Casimir bounds for a Heisenberg magnet on the infinite square bilayer with crossed bonds

Site i has spin sᵢ and spin vector Sᵢ (ħ = 1), for which its name also stands. Letters name the sites of a cell, subscripts give the cell's coordinates, and H is the sum of h over all translations. Enclose the ground-state energy per cell, e₀, for
  (a) h = a₀₀·a₁₀ + a₀₀·a₀₁ + b₀₀·b₁₀ + b₀₀·b₀₁ + a₀₀·b₁₀ + a₁₀·b₀₀ + a₀₀·b₀₁ + a₀₁·b₀₀ + a₀₀·b₀₀, with all spins 1
  (b) h = a₀₀·a₁₀ + a₀₀·a₀₁ + b₀₀·b₁₀ + b₀₀·b₀₁ + a₀₀·b₁₀ + a₁₀·b₀₀ + a₀₀·b₀₁ + a₀₁·b₀₀ + 2a₀₀·b₀₀, with all spins 3/2

(a) Giving each term its own lowest eigenvalue, e₀ ≥ −18. Larger blocks can do better, and the addition of angular momenta solves some of them. Translates of a term count as the same term.

If the spins of two groups of sites add up to p ≥ q, the scalar product of their spin vectors is at least −q(p + 1). Allowing stars (a site with some of its neighbours), write h as the sum of the left sides in
  (1/2)a₁₁·(a₁₀ + b₁₀ + a₀₁ + b₀₁ + b₁₁ + a₂₁ + b₂₁ + a₁₂ + b₁₂) ≥ −(1/2)·1·10 = −5
  (1/2)b₁₁·(a₁₀ + b₁₀ + a₀₁ + b₀₁ + a₁₁ + a₂₁ + b₂₁ + a₁₂ + b₁₂) ≥ −5
The shared terms add up: (1/2)·2 = 1 for a₀₀·a₀₁, a₀₀·a₁₀, b₀₀·b₀₁, b₀₀·b₁₀; 1/2 + 1/2 = 1 for a₀₁·b₀₀, a₁₀·b₀₀, a₀₀·b₀₀, a₀₀·b₁₀, a₀₀·b₀₁. So e₀ ≥ −10.

Over all pairs of a group with total spin S, Σ Sᵢ·Sⱼ = [S(S+1) − Σ sᵢ(sᵢ+1)]/2. Allowing fully connected groups, write h as the sum of the left sides in
  (3/8)a₁₁·(a₁₀ + b₁₀ + a₀₁ + b₀₁ + a₂₁ + b₂₁ + a₁₂ + b₁₂) ≥ −(3/8)·1·9 = −27/8
  (3/8)b₁₁·(a₁₀ + b₁₀ + a₀₁ + b₀₁ + a₂₁ + b₂₁ + a₁₂ + b₁₂) ≥ −27/8
  (1/4)[a₀₀·b₀₀ + a₀₀·a₁₀ + a₀₀·b₁₀ + b₀₀·a₁₀ + b₀₀·b₁₀ + a₁₀·b₁₀] ≥ (1/4)(0 − 4·2)/2 = −1
  (1/4)[a₀₀·b₀₀ + a₀₀·a₀₁ + a₀₀·b₀₁ + b₀₀·a₀₁ + b₀₀·b₀₁ + a₀₁·b₀₁] ≥ −1
Here (3/8)·2 + 1/4 = 1 for a₀₀·a₀₁, a₀₀·a₁₀, b₀₀·b₀₁, b₀₀·b₁₀; 3/8 + 3/8 + 1/4 = 1 for a₀₁·b₀₀, a₁₀·b₀₀, a₀₀·b₁₀, a₀₀·b₀₁; (1/4)·2 + (1/4)·2 = 1 for a₀₀·b₀₀. So e₀ ≥ −35/4 = −8.75. Allowing bipartite blocks (two groups with every bond between them) gains nothing.

For an upper bound, take the state, repeated under the translations (x, y) with x + y even, with
  a₀₀ᶻ = b₁₁ᶻ = 1, a₁₀ᶻ = b₀₁ᶻ = −1
A bond between separate factors of the state gives ⟨Sᵢᶻ⟩⟨Sⱼᶻ⟩. Two cells give e₀ ≤ [−1 − 1 − 1 − 1 − 1 − 1 − 1 − 1 + 1 − 1 − 1 − 1 − 1 − 1 − 1 − 1 − 1 + (−1)·(−1)]/2 = −7.

Hence −8.75 ≤ e₀ ≤ −7, a gap of 25% of the trial energy's depth below the spectrum's mean (at 0).

(b) Term by term, e₀ ≥ −75/2.

Allowing stars, write h as the sum of the left sides in
  a₀₀·b₀₀ ≥ −(3/2)·(5/2) = −15/4
  (1/2)a₁₁·(a₁₀ + b₁₀ + a₀₁ + b₀₁ + b₁₁ + a₂₁ + b₂₁ + a₁₂ + b₁₂) ≥ −(1/2)·(3/2)·(29/2) = −87/8
  (1/2)b₁₁·(a₁₀ + b₁₀ + a₀₁ + b₀₁ + a₁₁ + a₂₁ + b₂₁ + a₁₂ + b₁₂) ≥ −87/8
Here 1 + 1/2 + 1/2 = 2 for a₀₀·b₀₀; (1/2)·2 = 1 for a₀₀·a₀₁, a₀₀·a₁₀, b₀₀·b₀₁, b₀₀·b₁₀; 1/2 + 1/2 = 1 for a₀₁·b₀₀, a₁₀·b₀₀, a₀₀·b₁₀, a₀₀·b₀₁. So e₀ ≥ −51/2 = −25.5.

Allowing fully connected groups, write h as the sum of the left sides in
  (1/4)a₁₁·(a₁₀ + b₁₀ + a₀₁ + b₀₁ + a₂₁ + b₂₁ + a₁₂ + b₁₂) ≥ −(1/4)·(3/2)·13 = −39/8
  (1/4)b₁₁·(a₁₀ + b₁₀ + a₀₁ + b₀₁ + a₂₁ + b₂₁ + a₁₂ + b₁₂) ≥ −39/8
  (1/2)[a₀₀·b₀₀ + a₀₀·a₁₀ + a₀₀·b₁₀ + b₀₀·a₁₀ + b₀₀·b₁₀ + a₁₀·b₁₀] ≥ (1/2)(0 − 4·(15/4))/2 = −15/4
  (1/2)[a₀₀·b₀₀ + a₀₀·a₀₁ + a₀₀·b₀₁ + b₀₀·a₀₁ + b₀₀·b₀₁ + a₀₁·b₀₁] ≥ −15/4
Here (1/4)·2 + 1/2 = 1 for a₀₀·a₀₁, a₀₀·a₁₀, b₀₀·b₀₁, b₀₀·b₁₀; 1/4 + 1/4 + 1/2 = 1 for a₀₁·b₀₀, a₁₀·b₀₀, a₀₀·b₁₀, a₀₀·b₀₁; (1/2)·2 + (1/2)·2 = 2 for a₀₀·b₀₀. So e₀ ≥ −69/4 = −17.25. Allowing bipartite blocks gains nothing.

For an upper bound, take the state, repeated under the translations (x, y) with x + y even, with
  a₀₀ᶻ = b₀₀ᶻ = 3/2, a₁₀ᶻ = b₀₁ᶻ = −3/2
Two cells give e₀ ≤ [(3/2)·(−3/2) + (3/2)·(−3/2) + (3/2)·(−3/2) + (3/2)·(−3/2) + (3/2)·(−3/2) + (3/2)·(−3/2) + (3/2)·(−3/2) + (3/2)·(−3/2) + 2·(3/2)·(3/2) + (−3/2)·(3/2) + (−3/2)·(3/2) + (−3/2)·(3/2) + (−3/2)·(3/2) + (−3/2)·(3/2) + (−3/2)·(3/2) + (−3/2)·(3/2) + (−3/2)·(3/2) + 2·(−3/2)·(−3/2)]/2 = −27/2 = −13.5.

Hence −17.25 ≤ e₀ ≤ −13.5, a gap of 28% of the trial energy's depth below the spectrum's mean (at 0).